A wire network of seven cells at flux 3/10 per square

1 2 ·
3 2 4
5 6 7

Equal digits mark the unit squares of one cell, and thin wires follow the cells' outlines. With f = 3/10 flux quanta per square, bound the lowest eigenvalue λ of (−i d/ds − a)², where a is the vector potential along a wire and junctions are Kirchhoff. In a superconductor, λ sets the Little–Parks shift of Tc.

Bounds are rounded outwards (lower ones down, upper ones up). Percentages come from the printed bounds.

From the picture's lower left corner, the junctions are at A(1, 3), B(0, 2), C(1, 2), D(2, 2), E(0, 1), F(1, 1), G(2, 1), H(3, 1), I(1, 0), J(2, 0). A ring of length P whose flux is δ from an integer costs at least (2πδ/P)². Share out each wire's kinetic energy among rings:

cells enclosed | wires | P | flux | level | share | share×level ≥
1 | AB AC BC | 4 | 3/10 | 9π²/400 | 3/10 | 0.066
2 | AC AD CF DG FG | 6 | 3/5 | 4π²/225 | 3/10 | 0.052
3 | BC BE CF EF | 4 | 3/10 | 9π²/400 | 1/10 | 0.022
4 | DG DH GH | 4 | 3/10 | 9π²/400 | 3/10 | 0.066
5 | EF EI FI | 4 | 3/10 | 9π²/400 | 1/5 | 0.044
6 | FG FI GJ IJ | 4 | 3/10 | 9π²/400 | 1/10 | 0.022
7 | GH GJ HJ | 4 | 3/10 | 9π²/400 | 3/10 | 0.066
1, 3 | AB AC BE CF EF | 6 | 3/5 | 4π²/225 | 1/10 | 0.017
3, 5 | BC BE CF EI FI | 6 | 3/5 | 4π²/225 | 1/5 | 0.035
4, 7 | DG DH GJ HJ | 6 | 3/5 | 4π²/225 | 1/10 | 0.017
5, 6 | EF EI FG GJ IJ | 6 | 3/5 | 4π²/225 | 1/5 | 0.035
6, 7 | FG FI GH HJ IJ | 6 | 3/5 | 4π²/225 | 1/10 | 0.017
1, 2, 3, 4 | AB AD BE DH EF FG GH | 10 | 3/2 | π²/100 | 1/5 | 0.019
1, 2, 3, 6 | AB AD BE DG EF FI GJ IJ | 10 | 3/2 | π²/100 | 1/5 | 0.019
2, 3, 5, 6 | AC AD BC BE DG EI GJ IJ | 10 | 3/2 | π²/100 | 1/10 | 0.009
2, 4, 6, 7 | AC AD CF DH FI HJ IJ | 10 | 3/2 | π²/100 | 1/5 | 0.019
3, 5, 6, 7 | BC BE CF EI FG GH HJ IJ | 10 | 6/5 | π²/625 | 1/10 | 0.001

No wire's shares may exceed 1 in all, and each wire collects share×level from every ring through it. The phase θ is for later.

wire | cells beside it | ℓ | θ = 2πf∫x dy | share used | cost per probability
AB | 1 | 2 | 0 | 4/5 | 0.066 + 0.017 + 0.019 + 0.019 = 0.121
AC | 1, 2 | 1 | −3π/5 | 1 | 0.066 + 0.052 + 0.017 + 0.009 + 0.019 = 0.163
AD | 2 | 2 | −6π/5 | 1 | 0.052 + 0.019 + 0.019 + 0.009 + 0.019 = 0.118
BC | 1, 3 | 1 | 0 | 4/5 | 0.066 + 0.022 + 0.035 + 0.009 + 0.001 = 0.133
BE | 3 | 1 | 0 | 1 | 0.022 + 0.017 + 0.035 + 0.019 + 0.019 + 0.009 + 0.001 = 0.122
CF | 2, 3 | 1 | −3π/5 | 1 | 0.052 + 0.022 + 0.017 + 0.035 + 0.019 + 0.001 = 0.146
DG | 2, 4 | 1 | −6π/5 | 1 | 0.052 + 0.066 + 0.017 + 0.019 + 0.009 = 0.163
DH | 4 | 2 | −9π/5 | 4/5 | 0.066 + 0.017 + 0.019 + 0.019 = 0.121
EF | 3, 5 | 1 | 0 | 1 | 0.022 + 0.044 + 0.017 + 0.035 + 0.019 + 0.019 = 0.156
EI | 5 | 2 | 0 | 4/5 | 0.044 + 0.035 + 0.035 + 0.009 + 0.001 = 0.124
FG | 2, 6 | 1 | 0 | 1 | 0.052 + 0.022 + 0.035 + 0.017 + 0.019 + 0.001 = 0.146
FI | 5, 6 | 1 | −3π/5 | 1 | 0.044 + 0.022 + 0.035 + 0.017 + 0.019 + 0.019 = 0.156
GH | 4, 7 | 1 | 0 | 1 | 0.066 + 0.066 + 0.017 + 0.019 + 0.001 = 0.169
GJ | 6, 7 | 1 | −6π/5 | 1 | 0.022 + 0.066 + 0.017 + 0.035 + 0.019 + 0.009 = 0.168
HJ | 7 | 2 | −9π/5 | 4/5 | 0.066 + 0.017 + 0.017 + 0.019 + 0.001 = 0.120
IJ | 6 | 1 | 0 | 1 | 0.022 + 0.035 + 0.017 + 0.019 + 0.009 + 0.019 + 0.001 = 0.122

The cheapest wire bounds the whole, so λ ≥ 0.118, set by AD. From above, London's trial state has constant modulus. If its phase winds (0, 1, 0, 0, 1, 0, 0) times around the cells, its loop currents 2πj obey Kirchhoff's equations, with lengths as resistances and winding − flux as the source:

4j₁ − j₂ − j₃ = −3/10
−j₁ + 6j₂ − j₃ − j₄ − j₆ = 1 − 3/5
−j₁ − j₂ + 4j₃ − j₅ = −3/10
−j₂ + 4j₄ − j₇ = −3/10
−j₃ + 4j₅ − j₆ = 1 − 3/10
−j₂ − j₅ + 4j₆ − j₇ = −3/10
−j₄ − j₆ + 4j₇ = −3/10

Thus j ≈ (−0.08504, 0.01586, −0.05603, −0.10002, 0.14505, −0.06376, −0.11595), and Σj×(right side) ≈ 0.23412. Times 4π², over the total length 21, this gives λ ≤ 0.4402. The windings (0, 1, 0, 0, 0, 0, 0) give the next-lowest value, 0.4502.

Solving on each wire gives an exact count. The levels below k² number Σ⌊kℓ/π⌋ plus the negative pivots of the Hermitian matrix with diagonal Σ cot kℓ and off-diagonals −Σexp(iθ)/sin kℓ.

Here every kℓ is below π, so only the pivots count.

k | pivots, A to J | count
0.5586 | 2.57, 3.21, 2.40, 1.69, 1.91, 3.75, 3.06, 0.221, 2.15, 0.027 | 0
0.5587 | 2.57, 3.21, 2.40, 1.69, 1.91, 3.75, 3.05, 0.217, 2.14, −0.0059 | 1

The count gives 0.31203 ≤ λ ≤ 0.31215. The rings reach 38% of that upper bound, and London's exceeds it by 41%.

The three methods at this and other fields:

flux f | rings' bound, best shares | λ | London's bound | windings
1/12 | 0.0399 | 0.0702 to 0.0703 | 0.0725 | (0, 0, 0, 0, 0, 0, 0)
1/6 | 0.0952 | 0.181 to 0.182 | 0.198 | (0, 1, 0, 0, 0, 0, 0)
1/4 | 0.147 | 0.269 to 0.270 | 0.313 | (0, 1, 0, 0, 0, 0, 0)
3/10 | 0.126 | 0.31203 to 0.31215 | 0.441 | (0, 1, 0, 0, 1, 0, 0)
1/3 | 0.0937 | 0.338 to 0.339 | 0.483 | (0, 1, 0, 0, 1, 0, 0)
5/12 | 0.0880 | 0.363 to 0.364 | 0.509 | (0, 1, 1, 0, 0, 0, 1)
1/2 | 0.154 | 0.369 to 0.370 | 0.514 | (0, 1, 1, 1, 0, 1, 0)